12 repelling beads joined by 11 springs into a tree

Classical beads a to l move in three dimensions. Each of the springs ab, bc, cd, de, dh, di, dj, dk, dl, ef, eg has the energy r²/2, and each of the 66 pairs of beads adds 1/r, r being their distance. Springs can cross. Enclose the lowest energy E₀.

Bounds are rounded outwards (lower ones down, upper ones up), the best c down, and energies in other dimensions up. Unless stated otherwise, gaps come from the printed bounds.

For any w > 0, 1/r ≥ m(w) − wr²/2 with m = (3/2)w^(1/3), and equality at w = 1/r³. Giving each pair a weight w leaves Σ m(w) plus a quadratic form in the positions, with the matrix Ω = L − L(w), where L is the springs' graph Laplacian and L(w) that of the weights. So Ω ⪰ 0 proves E₀ ≥ Σ m(w).

Equal weights. The degrees are 1, 2, 2, 7, 3, 1, 1, 1, 1, 1, 1, 1, and det(λ − L) = λ(λ − 1)⁵(λ⁶ − 17λ⁵ + 99λ⁴ − 249λ³ + 266λ² − 102λ + 12). Its lowest nonzero root, 0.2204, must cover the eigenvalue 12w of L(w), so w = 0.01836 (rounded down) and E₀ ≥ 26.11.

Paths. There are 11, 26, 19, 8, 2 pairs at graph distances D = 1, 2, 3, 4, 5. Try w = c/D³. By Cauchy–Schwarz a pair's r² is at most D times the sum of r² along a shortest path, so it loads each spring there by c/D², shared equally among such paths. The loads, divided by c, are
de: 1 + 8/4 + 13/9 + 3/16 + 2/25 = 4.7119
cd: 1 + 7/4 + 9/9 + 8/16 + 2/25 = 4.33
dh di dj dk dl: 1 + 6/4 + 3/9 + 1/16 = 2.8958
bc: 1 + 2/4 + 7/9 + 8/16 + 2/25 = 2.8578
ef eg: 1 + 2/4 + 6/9 + 1/16 + 1/25 = 2.2692
ab: 1 + 1/4 + 1/9 + 6/16 + 2/25 = 1.8161
Loads up to 1 keep Ω ⪰ 0, so c ≈ 0.2122. The unrounded c gives m ≈ 0.8947, 0.4474, 0.2982, 0.2237, 0.1789 and E₀ ≥ 29.28. Testing Ω directly allows c = 0.3287, for 33.88.

Free weights. E is convex in the Gram matrix of the beads, so its minimum in 11 dimensions is easy to find, and its unrounded distances give the best w, here rounded down.
pairs | D | r | w | m | r in 3D
ab | 1 | 1.179 | 0.609 | 1.2714 | 1.18
bc | 1 | 1.445 | 0.331 | 1.0376 | 1.45
cd | 1 | 1.899 | 0.146 | 0.7898 | 1.94
de | 1 | 2.026 | 0.12 | 0.7399 | 2.07
dh di dj dk dl | 1 | 1.444 | 0.332 | 1.0387 | 1.44
ef eg | 1 | 1.299 | 0.455 | 1.1537 | 1.30
ac | 2 | 2.624 | 0.0553 | 0.5715 | 2.63
bd | 2 | 3.344 | 0.0267 | 0.4483 | 3.38
ce | 2 | 3.466 | 0.024 | 0.4327 | 4.01
ch ci cj ck cl | 2 | 2.524 | 0.0621 | 0.5940 | 2.35–2.43
df dg | 2 | 3.117 | 0.033 | 0.4811 | 3.18
eh ei ej ek el | 2 | 2.666 | 0.0528 | 0.5627 | 2.51–2.59
fg | 2 | 1.730 | 0.193 | 0.8668 | 1.69
hi hj hk hl ij ik il jk jl kl | 2 | 2.178 | 0.0968 | 0.6887 | 1.69–2.75
ad | 3 | 4.523 | 0.0108 | 0.3316 | 4.56
be | 3 | 4.797 | 0.00905 | 0.3126 | 5.46
bh bi bj bk bl | 3 | 3.798 | 0.0182 | 0.3946 | 3.61–3.70
cf cg | 3 | 4.442 | 0.0114 | 0.3376 | 5.07
fh fi fj fk fl gh gi gj gk gl | 3 | 3.626 | 0.0209 | 0.4132 | 3.21–3.87
ae | 4 | 5.926 | 0.0048 | 0.2530 | 6.63
ah ai aj ak al | 4 | 4.908 | 0.00845 | 0.3055 | 4.71–4.81
bf bg | 4 | 5.693 | 0.00541 | 0.2633 | 6.50
af ag | 5 | 6.775 | 0.00321 | 0.2213 | 7.67
Ω has the diagonal 0.271, 0.922, 1.11, 4.971, 1.668, 0.194, 0.194, 0.097, 0.097, 0.097, 0.097, 0.097, and exact elimination finds only the positive pivots 0.271, 0.359, 0.132, 0.281, 0.412, 0.001, 0.0008, 0.0005, 0.0005, 0.0004, 0.0003. So E₀ ≥ 37.46. Weights of 14 digits (0.01 s) give 37.48, and with the best of 150 descents in 3D,
37.48 ≤ E₀ ≤ 37.98.

Relative to the upper bound, the gap is 31% with equal weights, 23% with paths, 11% with the best c and 1.3% with free weights. The relaxed optimum spans 7 dimensions (numerically), with Σx² = 45.5, 9.46, 2.37, 2.37, 2.37, 2.37, 1.50 along its principal axes. The trial has Σx² = 58.8, 6.59, 5.22. Of the gap, from unrounded values, 0.1% is the quadratic form Ω, and the tangents lose 99.9%, led by the rows of hi (80.9%), fh (4.9%) and cf (2.5%). The best energies found in 1D (53.58) and in 2D (39.19) obey the same bound.